Is the CCSD density matrix that of any state? Mercaptoketene (HSCHCO) with its C1–C2–S–H2 dihedral at 0°, (8e, 8o)

The model geometry is C1, with these bond lengths in Å: C1–O 1.16; C1–C2 1.32; C2–S 1.77; C2–H1 1.08; S–H2 1.35. Angles: O–C1–C2 180°, S–C2–C1 116°, H1–C2–C1 121°, H2–S–C2 99°. Dihedrals: H2–S–C2–C1 −97°, H1–C2–S–H2 89°. From there the two halves turn rigidly about C2–S, until the dihedral C1–C2–S–H2 is 0°. H is the Coulomb Hamiltonian of 8 electrons in the 8 natural orbitals of a singlet CASSCF/cc-pVDZ solution, with 15 inner orbitals kept full. This finite model is defined by its integrals in double precision, and its lower bounds say nothing about the continuum.

Orbitals (main atomic weights):
1: σ(C2–S); S 3p 40%, C2 2p 30%
2: σ(C1–O); O 2p 56%, C1 2p 20%
3: mixed; O 2p 84%, C1 2p 9%
4: π(C1–O); O 2p 69%, C1 2p 28%
5: π*(C1–O); C1 2p 59%, O 2p 27%, non-valence 10%
6: π*(C1–O, C1–C2); C1 2p 41%, C2 2p 19%, non-valence 27%
7: σ*(C1–O); C1 2s 28%, O 2p 18%, C1 2p 17%, non-valence 12%
8: σ*(C2–S); S 3p 34%, C2 2p 29%, C2 2s 13%

The determinant Φ with occupations |22220000⟩ lies at −549.2507 hartree. E is H's lowest singlet eigenvalue, in millihartree (mEh) from there, and −E will be called the correlation energy. Which positivity conditions do the CCSD moments break, and does that take the CCSD energy below E?

Energy bounds are rounded outwards (lower ones down, upper ones up), and the Hartree–Fock, MP2, CCSD and CCSD(T) energies towards E. The bounds' gaps, and the percentages that follow, come from the printed numbers.

⟨H⟩ is linear in the one- and two-electron density matrices (the moments), so its minimum under conditions that every state obeys is a lower bound, here certified in interval arithmetic. The minimizing moments are called the optimum. With annihilators a, occupations n = a†a and their total N, ⟨B†B⟩ ≥ 0 for any linear combination B of monomials aa (D), a†a† (Q) or a†a (G). For aaa (T1) or a†aa (T2), the three-electron terms cancel in ⟨B†B + BB†⟩ ≥ 0. The moments are spin-invariant, and obey the sum rules ⟨X(N − 8)⟩ = ⟨XS_z⟩ = 0 for X = 1 or a†a.

Full CI (1,764 singlet functions) gives a state Ψ with the leading weights |22220000⟩ 0.943, |22202000⟩ 0.012, |22111100⟩ 0.011, |21211010⟩ 0.0059, |22020200⟩ 0.0053, |02220002⟩ 0.0049. Ψ proves E ≤ −131.431 and is numerically exact, so a lower bound's gap to that is its own slack. MP2, CCSD (iterated from the CISD amplitudes) and CCSD(T) are floating-point values for the same H, on the restricted Hartree–Fock solution that Φ relaxes to. Its HOMO–LUMO gap is 0.92 hartree. In mEh from Φ, it lies at −0.413, MP2 at −125.915, CCSD at −130.052 and CCSD(T) at −130.610.

The CCSD moments are symmetrized matrix elements between its left (Λ) and right states. They obey the sum rules and give its energy, but since the two states differ, squares need not be positive. Like the optima, they are uncertified. In this selection, n with no arrow counts both spins, and S is an orbital's spin.
rounded mean of | Ψ | CCSD | DQG+T1+T2 | DQG
n₁ | 1.981 | 1.981 | 1.980 | 1.979
n₂ | 1.979 | 1.980 | 1.979 | 1.978
n₃ | 1.970 | 1.972 | 1.970 | 1.968
n₄ | 1.953 | 1.955 | 1.953 | 1.949
n₅ | 0.047 | 0.045 | 0.047 | 0.052
n₆ | 0.030 | 0.028 | 0.030 | 0.032
n₇ | 0.021 | 0.021 | 0.022 | 0.023
n₈ | 0.019 | 0.019 | 0.019 | 0.020
a†₅↑a†₅↓a₄↓a₄↑ | −0.111 | −0.110 | −0.112 | −0.116
a†₆↑a†₆↓a₃↓a₃↑ | −0.075 | −0.074 | −0.076 | −0.080
a†₈↑a†₈↓a₁↓a₁↑ | −0.071 | −0.072 | −0.071 | −0.074
S₄·S₅ | −0.013 | −0.012 | −0.012 | −0.012
S₃·S₆ | −0.012 | −0.011 | −0.011 | −0.012

An eigenvalue is the least value of a condition's mean square over B with coefficients of norm 1. For the CCSD moments:
condition | eigenvalue | its operator B
D | −0.00013 | 0.92 a₅↓a₅↑ − 0.33 a₆↓a₆↑ − 0.10 a₇↓a₇↑ + 0.10 a₄↓a₄↑ + …
Q | −0.00013 | 0.94 a†₄↑a†₄↓ − 0.28 a†₃↑a†₃↓ + 0.10 a†₅↑a†₅↓ + …
G | −0.00012 | 0.82 a†₄↑a₅↓ − 0.53 a†₃↑a₆↓ + 0.13 a†₂↑a₇↓ + …
T1 | above −10⁻⁵ | –
T2 | −0.00017 | 0.50 n₅↑a₄↑ + 0.27 n₅↓a₄↑ + 0.26 a†₆↑a₅↑a₃↑ − 0.24 a†₇↑a₅↑a₂↑ + 0.24 n₇↑a₄↑ + …

CCSD violates D, for example on orbitals 3 [mixed], 4 [π(C1–O)], 5 [π*(C1–O)] and 6 [π*(C1–O, C1–C2)]. Take B₁ = a₄↑a₃↑ and B₂ = a₆↑a₅↑.
rounded mean of | Ψ | CCSD
B₁†B₁ = n₃↑n₄↑ | 0.96428 | 0.96528
B₂†B₂ = n₅↑n₆↑ | 0.00254 | 0.00182
B₁†B₂ = a†₃↑a†₄↑a₆↑a₅↑ | 0.04433 | 0.04271
In the last column the cross term's size exceeds the Cauchy–Schwarz limit √(0.96528×0.00182) = 0.04191. For B = B₁ − 21B₂, ⟨B†B⟩ = 0.96528 + 441×0.00182 − 42×0.04271 = −0.02592, against 0.22256 in Ψ.

CCSD violates G, for example on orbitals 3 [mixed], 4 [π(C1–O)], 5 [π*(C1–O)] and 6 [π*(C1–O, C1–C2)]. Take B₁ = a†₆↑a₄↓, B₂ = a†₅↑a₃↓ and B₃ = a†₃↑a₅↓.
rounded mean of | Ψ | CCSD
B₁†B₁ = n₄↓(1−n₆↑) = n₄↓ − n₄↓n₆↑ | 0.96615 | 0.96714
B₂†B₂ = n₃↓(1−n₅↑) = n₃↓ − n₃↓n₅↑ | 0.96594 | 0.96694
B₃†B₃ = (1−n₃↑)n₅↓ = n₅↓ − n₃↑n₅↓ | 0.00433 | 0.00361
B₁†B₂ = a†₄↓a₆↑a†₅↑a₃↓ = −a†₄↓a†₅↑a₆↑a₃↓ | 0.00125 | 0.00125
B₁†B₃ = a†₄↓a₆↑a†₃↑a₅↓ = a†₃↑a†₄↓a₆↑a₅↓ | 0.05996 | 0.05842
B₂†B₃ = a†₃↓a₅↑a†₃↑a₅↓ = −a†₃↑a†₃↓a₅↓a₅↑ | 0.01315 | 0.01300
For B = 4B₁ + B₂ − 61B₃, the last column gives ⟨B†B⟩ = 16×0.96714 + 0.96694 + 3721×0.00361 + 8×0.00125 − 488×0.05842 − 122×0.01300 = −0.21097, against 1.68149 in Ψ.

The lower bounds L are:
conditions | L | gap over −E | seconds
DQ | −794.527 | 505% | 0.5
DQG | −135.855 | 3.4% | 0.8
DQG+T1 | −134.126 | 2.1% | 1.6
DQG+T1+T2 | −131.880 | 0.34% | 19
Each comes with an identity ⟨H⟩ − L = a sum of squares, which holds for any moments that obey the sum rules. Split by condition, the certificates found give, in mEh:
certificate | moments | D | Q | G | T1 | T2 | rounding | ⟨H⟩ − L
DQ | Ψ | 359.759 | 303.336 | – | – | – | 0.001 | 663.096
DQ | CCSD | 356.339 | 308.136 | – | – | – | 0.000 | 664.475
DQG | Ψ | 0.372 | 0.415 | 3.636 | – | – | 0.001 | 4.424
DQG | CCSD | 0.315 | 0.353 | 5.135 | – | – | 0.000 | 5.803
DQG+T1 | Ψ | 0.091 | 0.049 | 2.146 | 0.409 | – | 0.000 | 2.695
DQG+T1 | CCSD | −0.002 | −0.004 | 3.676 | 0.405 | – | −0.001 | 4.074
DQG+T1+T2 | Ψ | 0.000 | 0.000 | 0.236 | 0.001 | 0.210 | 0.002 | 0.449
DQG+T1+T2 | CCSD | 0.003 | 0.000 | 1.104 | 0.001 | 0.719 | 0.001 | 1.828

CCSD is at least 1.379 mEh above E (about 1.0% of −E), although no state has its moments. CCSD(T) is at least 0.821 mEh above E (about 0.62% of −E). MP2 is at least 5.516 mEh above E (about 4.2% of −E).